TM gap above band 6 of a hexagonal photonic crystal of round rods, with plane group p31m

Light in the plane of an infinite crystal obeys −∇²E = (2πν)² εE, for the field perpendicular to the plane, where ν is 1 over the vacuum wavelength. The cell is spanned by two unit vectors 120° apart. With centres in fractional coordinates, ε = 12 in discs of radius 0.07 centred at (0, 0.8), (0.2, 0.2) and (0.8, 0); ε = 12 in discs of radius 0.05 centred at (0, 1/2), (1/2, 0) and (1/2, 1/2); and ε = 2 elsewhere. Bound max ν₆(k) and min ν₇(k) over the Brillouin zone.

Bounds, including that on |k|, are rounded outwards (lower ones down, upper ones up). So are the percentages that bound gap/midgap, which come from the printed bounds on ν.

Wave vectors are listed in the reciprocal basis, so exp(2πi G·r) is periodic for integers G = (h, j), and |G|² = (4/3)[h² + hj + j²]. The discs fill f = 3×π×0.07²/(√3/2) ≈ 0.05333 and 3×π×0.05²/(√3/2) ≈ 0.02721 of the cell. So ε has mean 2.805 and Fourier coefficients 10 × Σ f F S, where F = 2J₁(x)/x at x = 2π|G| × radius, and S is the mean of exp(−2πi G·r) over the centres. These are the first few, with each entry calculated from unrounded values:

G | G² | x | F | S | coefficient
(1, 0) | 4/3 | 0.51, 0.36 | 0.968, 0.984 | 0.539, −0.333 | 0.189
(1, 1) | 4 | 0.88, 0.63 | 0.906, 0.951 | −0.064 + 0.438i, −0.333 | −0.117 + 0.212i
(2, 0) | 16/3 | 1.02, 0.73 | 0.876, 0.936 | −0.206, 1 | 0.158
(2, 1) | 28/3 | 1.34, 0.96 | 0.791, 0.889 | −0.436 + 0.709i, −0.333 | −0.265 + 0.299i
(3, 0) | 12 | 1.52, 1.09 | 0.737, 0.859 | −0.206, −0.333 | −0.159
(2, 2) | 16 | 1.76, 1.26 | 0.660, 0.815 | −0.436 + 0.709i, 1 | 0.068 + 0.249i
(3, 1) | 52/3 | 1.83, 1.31 | 0.636, 0.801 | −0.064 + 0.438i, −0.333 | −0.094 + 0.148i

Write [g] for a function's matrix in the kept plane waves. Ritz's method, with [ε], gives upper bounds. By Cauchy–Schwarz, multiplication by a positive g is at least the operator that is [1/g]⁻¹ on those waves and 0 on the rest. Apply that to g = c − ε, with a constant c > 12. The omitted waves then decouple and see ε = c. So replacing [ε] by c − [1/g]⁻¹ gives lower bounds, so long as each omitted wave has |k + G|² ≥ cν².

Symmetry and time reversal leave 1/12 of the zone, a triangle with corners Γ = (0, 0), M = (1/2, 0) and K = (1/3, 1/3). There |k| ≤ 0.667, so c = (least omitted |G| − 0.667)²/1.04², rounded down, serves up to ν = 1.04. Where a coarse search puts the edges:

waves | next G² | c | ν₆ at M | ν₇ at Γ | time
13 | 16/3 | 2.49 | ≤ 0.836, no lower bound | ≤ 0.810, no lower bound | 4 ms
43 | 52/3 | 11.3 | ≤ 0.784, no lower bound | ≤ 0.810, no lower bound | 7 ms
121 | 48 | 36.2 | [0.747, 0.765] | [0.8065, 0.8089] | 67 ms
349 | 388/3 | 105 | [0.7591, 0.7618] | [0.80821, 0.80850] | 0.9 s

With 349 waves, the symmetry points and corners have:

k | vacuum ν² | ν₆ | ν₇
Γ | 0, 4/3 (×6) | [0.684, 0.687] | [0.808, 0.809]
M | 1/3 (×2), 1 (×2), 7/3 (×4) | [0.759, 0.762] | [0.936, 0.939]
K | 4/9 (×3), 16/9 (×3), 28/9 (×6) | [0.720, 0.723] | [0.973, 0.976]

The quadratic form is convex in k. So on a triangle, the top Ritz value in the centre's six lowest states is greatest at a corner, and bounds ν₆ from above. Five triangles give ν₆ ≤ 0.7746:

corners | its ν there
Γ, (1/4, 0), (1/6, 1/6) | 0.7114, 0.7408, 0.7578
(1/6, 1/6), (1/3, 1/12), K | 0.7634, 0.7619, 0.7552
(1/4, 0), (1/3, 1/12), (1/6, 1/6) | 0.7404, 0.7620, 0.7498
(1/4, 0), M, (1/3, 1/12) | 0.7481, 0.7742, 0.7583
(1/3, 1/12), M, K | 0.7669, 0.7746, 0.7446

For ν₇, take the lower-bound form, replace it by its tangent in k at the centre, and add a large penalty, of rank six, on its own six lowest states there. The least eigenvalue is then at most ν₇², and concave in k, so it's least at a corner. Five triangles give ν₇ ≥ 0.7960:

corners | its ν there
Γ, (1/8, 0), (1/12, 1/12) | 0.7960, 0.8292, 0.8341
(1/12, 1/12), (1/4, 0), (1/6, 1/6) | 0.8340, 0.8728, 0.8914
(1/8, 0), (1/4, 0), (1/12, 1/12) | 0.8302, 0.8752, 0.8340
(1/6, 1/6), M, K | 0.8847, 0.9165, 0.9527
(1/4, 0), M, (1/6, 1/6) | 0.8753, 0.9220, 0.8828

Now bisect the worst cell repeatedly, each half keeping its parent's bound if that is better.

triangles | max ν₆ ≤ | min ν₇ ≥ | gap/midgap ≥ | time
1 + 1 | 0.7924 | 0.7215 | not proved | 0.4 s
5 + 5 | 0.7746 | 0.7960 | 2.7% | 2.5 s
20 + 20 | 0.7623 | 0.8082 | 5.8% | 9.8 s
80 + 20 | 0.7618 | 0.8082 | 5.9% | 15 s

So 0.7618 < ν < 0.8082 has no TM mode. Conversely ν₆ ≥ 0.7591 at M and ν₇ ≤ 0.8085 at Γ, which encloses both edges and limits the ratio to 6.4%. Before rounding, the cutoff's uncertainty in those two levels makes up nearly all of the enclosures' combined width. Those two Ritz states hold 67% and 2.7% of their electric energy where ε = 12.

TE modes fill this gap: band 4 runs from below 0.679 at M to above 0.862 at K.

With 151 waves and other sizes:

radius | max ν₆ | min ν₇
0.055, 0.035 | [0.832, 0.861] | [0.813, 0.815]
0.065, 0.045 | [0.771, 0.794] | [0.808, 0.812]
0.075, 0.055 | [0.718, 0.736] | [0.801, 0.806]
0.085, 0.065 | [0.673, 0.687] | [0.789, 0.796]

Raising ε anywhere lowers every frequency, so 0.794 < ν < 0.801 stays free of TM modes even if each radius errs independently by up to 0.005.